Closed walks for free fermions on an infinite decorated chain of three sites per cell

Each site has one fermion mode, and the number of particles is free. H is the sum of h over all shifts of the site numbers by multiples of 3. Enclose the ground-state energy per cell, e₀, for
  (a) h = (−c₁†c₂ − c₁†c₄ − c₂†c₃ − c₃†c₄ − c₃†c₅ − c₃†c₆ + h.c.) + c₁†c₁ + 2c₂†c₂ + c₃†c₃
  (b) h = (c₁†c₂ − c₁†c₄ − c₂†c₃ + c₃†c₄ + c₃†c₅ + c₃†c₆ + h.c.)
  (c) h = (−c₁†c₂ − c₁†c₄ − c₂†c₃ − c₃†c₄ − c₃†c₅ − c₃†c₆ + h.c.) + c₁†c₁ + 2c₂†c₂

Bounds, including intermediate ones, are rounded outwards (lower ones down, upper ones up). Percentages come from the rounded numbers as printed.

(a) Let T be the one-particle matrix, with traces per cell. Filling its negative levels gives e₀ = (tr T − S)/2, with S = tr |T|. S is bounded through the traces of powers of T, which are sums over closed walks. Here tr T = 4. Applied to each site's unit vector, T, T² and T³ give the nonzero amplitudes (with × marking repeats)
  site 1: {−1 ×4, 1}, {−2 ×3, −1, 1 ×3, 2 ×2, 3, 5}, {−12 ×2, −11 ×2, −5, −3 ×2, −1 ×3, 1, 3 ×3, 5, 7, 12}
  site 2: {−1 ×3, 2}, {−2 ×2, −1, 1 ×5, 2, 7}, {−12, −11, −6, −3, −1 ×5, 1 ×3, 2, 5, 19}
  site 3: {−1 ×5, 1}, {−2, −1 ×4, 1 ×4, 2, 3, 6}, {−12, −11, −10 ×2, −6, −5, −3, −1 ×4, 1 ×2, 2, 3, 7, 12}
Their squared norms add up to tr T² = 5 + 7 + 6 = 18, tr T⁴ = 58 + 67 + 61 = 186 and tr T⁶ = 822 + 708 + 747 = 2277. By Hölder's inequality, √((tr T²)³/tr T⁴) ≤ S ≤ √(n tr T²) for n sites. That is √(18³/186) ≤ S ≤ √(3·18), or 5.5995 ≤ S ≤ 7.3485.

By the rows' sums of absolute values, every level has a size x between 0 and 6. Sum over the levels a polynomial that is nonnegative there, and whose only odd power is x:
  (2x − 5)²(6 − x)(x + 11) = −4x⁴ + 339x² − 1445x + 1650, so S ≤ (−4·186 + 339·18 + 1650·3)/1445 ≤ 7.1336
  (x² − 5x + 5)²(x² + 10x + 30) = x⁶ − 35x⁴ + 575x² − 1250x + 750, so S ≤ (2277 − 35·186 + 575·18 + 750·3)/1250 = 6.6936
  x(x − 3)²(6 − x)(2x² + 24x + 81) = −2x⁶ + 117x⁴ − 2349x² + 4374x, so S ≥ (2·2277 − 117·186 + 2349·18)/4374 = 1393/243 ≥ 5.7325
Finally, e₀ = (4 − S)/2.

Hence −1.3468 ≤ e₀ ≤ −0.8662, a gap of 17% of the upper bound's depth below the spectrum's mean (at 2). A grid of wavevectors gives −1.177 (uncertified).

(b) Here tr T = 0. Applied to each site's unit vector, T, T² and T³ give the nonzero amplitudes
  site 1: {−1 ×2, 1 ×2}, {−2, −1 ×2, 1 ×4, 4}, {−7 ×2, −1 ×6, 1 ×4, 2, 6 ×2}
  site 2: {−1, 1 ×2}, {−2, −1 ×4, 1 ×3, 3}, {−7, −2, −1 ×5, 1 ×3, 2, 6, 7}
  site 3: {−1, 1 ×4}, {−1 ×4, 1 ×5, 5}, {−7, −2 ×4, −1 ×3, 1 ×5, 2, 6, 7 ×3}
So tr T² = 4 + 3 + 5 = 12, tr T⁴ = 26 + 20 + 34 = 80 and tr T⁶ = 184 + 150 + 260 = 594. By Hölder's inequality, √(12³/80) ≤ S ≤ √(3·12), or 4.6475 ≤ S ≤ 6.

Now x ≤ 5:
  (x − 2)²(5 − x)(x + 9) = −x⁴ + 57x² − 196x + 180, so S ≤ (−80 + 57·12 + 180·3)/196 = 286/49 ≤ 5.8368
  (x² − 4x + 3)²(x² + 8x + 19) = x⁶ − 23x⁴ + 235x² − 384x + 171, so S ≤ (594 − 23·80 + 235·12 + 171·3)/384 = 2087/384 ≤ 5.4349
  x(2x − 5)²(5 − x)(8x² + 80x + 225) = −32x⁶ + 1300x⁴ − 18125x² + 28125x, so S ≥ (32·594 − 1300·80 + 18125·12)/28125 ≥ 4.7113
Finally, e₀ = −S/2.

Hence −2.7175 ≤ e₀ ≤ −2.3556, a gap of 15% of the upper bound's depth below the spectrum's mean (at 0). A grid of wavevectors gives −2.525.

(c) Here tr T = 3. Applied to each site's unit vector, T, T² and T³ give the nonzero amplitudes
  site 1: {−1 ×4, 1}, {−2 ×3, 1 ×3, 2 ×2, 3, 5}, {−12 ×3, −10, −5, −3 ×2, −1 ×3, 1, 3 ×3, 4, 11}
  site 2: {−1 ×3, 2}, {−2, −1, 1 ×5, 2, 7}, {−12, −11, −6, −3, −2, −1 ×5, 1, 4, 17}
  site 3: {−1 ×5}, {−1, 1 ×6, 2, 3, 5}, {−11, −10, −9 ×2, −6, −5, −3, −2 ×3, −1 ×5, 3}
So tr T² = 5 + 7 + 5 = 17, tr T⁴ = 57 + 63 + 45 = 165 and tr T⁶ = 743 + 625 + 479 = 1847. By Hölder's inequality, √(17³/165) ≤ S ≤ √(3·17), or 5.4567 ≤ S ≤ 7.1415.

Now x ≤ 5:
  (x − 2)²(5 − x)(x + 9) = −x⁴ + 57x² − 196x + 180, so S ≤ (−165 + 57·17 + 180·3)/196 = 48/7 ≤ 6.8572
  (x² − 5x + 5)²(x² + 10x + 30) = x⁶ − 35x⁴ + 575x² − 1250x + 750, so S ≤ (1847 − 35·165 + 575·17 + 750·3)/1250 = 6.4776
  x(x − 3)²(5 − x)(11x² + 121x + 384) = −11x⁶ + 518x⁴ − 9531x² + 17280x, so S ≥ (11·1847 − 518·165 + 9531·17)/17280 ≥ 5.6061
Finally, e₀ = (3 − S)/2.

Hence −1.7388 ≤ e₀ ≤ −1.3030, a gap of 16% of the upper bound's depth below the spectrum's mean (at 3/2). A grid of wavevectors gives −1.583.